Free energy of a mixed-spin Heisenberg cluster on a ring of 8

Quantum spins a, c, e, g of size 3/2 and b, d, f, h of size 1/2 have H = ΣJ S·S′ = a·b + c·d + e·f + g·h − (a·h + b·c + d·e + f·g). With ħ and Boltzmann's constant 1, bound F = −T ln Z at T = 2.

Bounds are rounded outwards (lower ones down, upper ones up), and the gaps between them come from the printed numbers.

There are 4⁴ × 2⁴ = 4096 states. With X = S(S + 1) = 15/4 and 3/4, the means mₙ of Hⁿ over them are m₁ = 0, m₂ = ΣJ²XX′/3 = (4×(3/4)×(15/4) + 4×(3/4)×(15/4))/3 = 15/2 and, with no triangles, m₃ = −ΣJ³XX′/6 = −(4×(3/4)×(15/4) − 4×(3/4)×(15/4))/6 = 0. Exact integer traces give the next ones as 2325/16, 0, 257925/64, 0.

Adding angular momenta, a·b ≥ −5/4, −a·h ≥ −3/4, −b·c ≥ −3/4, c·d ≥ −5/4, −d·e ≥ −3/4, e·f ≥ −5/4, −f·g ≥ −3/4 and g·h ≥ −5/4, so H ≥ −8. Likewise a·b ≤ 3/4, −a·h ≤ 5/4, −b·c ≤ 5/4, c·d ≤ 3/4, −d·e ≤ 5/4, e·f ≤ 3/4, −f·g ≤ 5/4 and g·h ≤ 3/4, so H ≤ 8.

Z/4096 is the mean over the spectrum of φ(x) = exp(−(1/2)x), whose derivatives alternate in sign. A Gauss, Radau or Lobatto rule replaces the spectrum by a few weighted nodes with the same first K moments. It fixes none, one or both of those two ends as nodes, and the others are the roots of an orthogonal polynomial. By Hermite's remainder it overestimates Z if it has a node at −8, and otherwise underestimates it.
K = 2: Radau gives (15/143) φ(−8) + (128/143) φ(15/16) ≈ 5.727 + 0.560, so F ≥ −20.313.
   Radau gives (128/143) φ(−15/16) + (15/143) φ(8) ≈ 1.4304 + 0.0019, so F ≤ −17.354.
K = 3: Lobatto gives (15/256) φ(−8) + (113/128) φ(0) + (15/256) φ(8) ≈ 3.199 + 0.883 + 0.001, so F ≥ −19.450.
   Gauss, from the roots of 2x² − 15, gives 0.5000 φ(−√30/2) + 0.5000 φ(√30/2) ≈ 1.9663 + 0.1271, so F ≤ −18.113.
K = 4: Radau, from the roots of 904x² − 1520x − 5355, gives 0.022038 φ(−8) + 0.61440 φ(−1.7343) + 0.3636 φ(3.416) ≈ 1.2032 + 1.4623 + 0.0659, so F ≥ −18.646.
   Radau, from the roots of 904x² + 1520x − 5355, gives 0.3636 φ(−3.416) + 0.6144 φ(1.734) + 0.02204 φ(8) ≈ 2.006 + 0.258 + 0.0004, so F ≤ −18.270.
K = 5: Lobatto, from the roots of 904x² − 5355, gives 0.01357 φ(−8) + 0.48643 φ(−3√134470/452) + 0.4864 φ(3√134470/452) + 0.01357 φ(8) ≈ 0.741 + 1.643 + 0.144 + 0.0002, so F ≥ −18.491.
   Gauss, from the roots of 8x³ − 155x, gives 0.19355 φ(−√310/4) + (19/31) φ(0) + 0.19355 φ(√310/4) ≈ 1.748 + 0.613 + 0.021, so F ≤ −18.371.
K = 6: Radau, from the roots of x³ − 2.158420x² − 15.74580x + 12.78577, gives 0.006653 φ(−8) + 0.2975 φ(−3.460) + 0.5607 φ(0.7606) + 0.1351 φ(4.858) ≈ 0.363 + 1.678 + 0.383 + 0.012, so F ≥ −18.417.
   Radau, from the roots of x³ + 2.158420x² − 15.74580x − 12.78577, gives 0.1351 φ(−4.858) + 0.5607 φ(−0.7606) + 0.2975 φ(3.460) + 0.006653 φ(8) ≈ 1.533 + 0.820 + 0.053 + 0.0001, so F ≤ −18.391.

Twenty traces took 17 s. Gaps are relative to −T ln 4096 − F, which is 1.77 at the last row's midpoint, and K = 11 is skipped.
K | F ≥ | F ≤ | gap
6 | −18.417 | −18.391 | 1.5%
7 | −18.4059 | −18.3996 | 0.36%
8 | −18.4022 | −18.4009 | 0.073%
9 | −18.40161 | −18.40137 | 0.014%
10 | −18.401462 | −18.401427 | 0.0020%
12 | −18.40144255 | −18.40144183 | 4.1×10⁻⁵%
For the lower bound at K = 6, the floor −7.39 from a certified diagonalization gives −18.414.

The susceptibility has χT = tr M²e^(−H/T)/Z, with M = ΣSᶻ. The same rules bound that trace, on the spectrum weighted by M², and it is divided by the opposite bound on Z. The mean of M² over all states is ΣX/3 = 6, that of M²H is (2/9)ΣJXX′ = 0, and higher powers of H give 35, 0, 2175/4, 0. With K = 12:
T | F ≥ | F ≤ | χT ≥ | χT ≤
8 | −67.009 | −67.008 | 5.923 | 5.924
4 | −34.194 | −34.193 | 5.706 | 5.707
2 | −18.402 | −18.401 | 5.002 | 5.003
1 | −11.398 | −11.397 | 3.499 | 3.503
1/2 | −8.75 | −8.68 | 1.70 | 2.26